A sum of squares for two coupled anharmonic coordinates

(a) A particle in two dimensions has H = −∇² + V with V = x⁴/4 + x²y²/2 + y⁴ (ħ²/2m = 1). E₀ is its lowest energy. Enclose E₀ between a sum of squares and a Gaussian.
(b) As in (a), with V = x⁴/4 + x²y²/2 + 4y⁴.

Bounds are rounded outwards (lower ones down, upper ones up). Gaps and percentages come from the rounded numbers as printed.

(a) For any real vector field W, H = ΣAᵢ†Aᵢ + U with Aᵢ = ∂ᵢ + Wᵢ and U = V + div W − |W|². So E₀ ≥ min U.

W = (2x/3, 2y/3) has div W = 4/3 and |W|² = 4x²/9 + 4y²/9, so
  U = x⁴/4 + x²y²/2 + y⁴ − 4x²/9 − 4y²/9 + 4/3
    = (1/4)(x² + y² − 8/9)² + 3y⁴/4 + 92/81
and E₀ ≥ 92/81 > 1.135.

W = (2x/3, y) has div W = 5/3 and |W|² = 4x²/9 + y², so
  U = x⁴/4 + x²y²/2 + y⁴ − 4x²/9 − y² + 5/3
    = (1/4)(x² + y² − 8/9)² + (3/4)(y² − 10/27)² + 332/243
and E₀ ≥ 332/243 > 1.366.

Upper bound. Let ψ² be Gaussian with variances (α, β) and mean 0, so that its kinetic energy is 1/(4α) + 1/(4β). Here ⟨V⟩ = 3α²/4 + αβ/2 + 3β². With α = 1/2 and β = 1/3, E₀ ≤ (1/2 + 3/4) + (3/16 + 1/12 + 1/3) = 89/48 < 1.855.

So 1.366 ≤ E₀ ≤ 1.855, a gap of 27% of the zero-point energy. Numerically (uncertified) E₀ ≈ 1.8236. On the same scale the lower bounds 1.135 and 1.366 miss it by 38% and 25%, and the upper by 1.7%.

(b) W = (2x/3, 2y/3) has div W = 4/3 and |W|² = 4x²/9 + 4y²/9, so
  U = x⁴/4 + x²y²/2 + 4y⁴ − 4x²/9 − 4y²/9 + 4/3
    = (1/4)(x² + y² − 8/9)² + 15y⁴/4 + 92/81
and E₀ ≥ 92/81 > 1.13.

W = (2x/3, 5y/3) has div W = 7/3 and |W|² = 4x²/9 + 25y²/9, so
  U = x⁴/4 + x²y²/2 + 4y⁴ − 4x²/9 − 25y²/9 + 7/3
    = (1/4)(x² + y² − 8/9)² + (15/4)(y² − 14/45)² + 718/405
and E₀ ≥ 718/405 > 1.77.

Upper bound. Here ⟨V⟩ = 3α²/4 + αβ/2 + 12β². With α = 3/5 and β = 1/5, E₀ ≤ (5/12 + 5/4) + (27/100 + 3/50 + 12/25) = 743/300 < 2.48.

So 1.77 ≤ E₀ ≤ 2.48, a gap of 29% of the zero-point energy. Numerically (uncertified) E₀ ≈ 2.414. On the same scale the lower bounds 1.13 and 1.77 miss it by 53% and 27%, and the upper by 2.7%.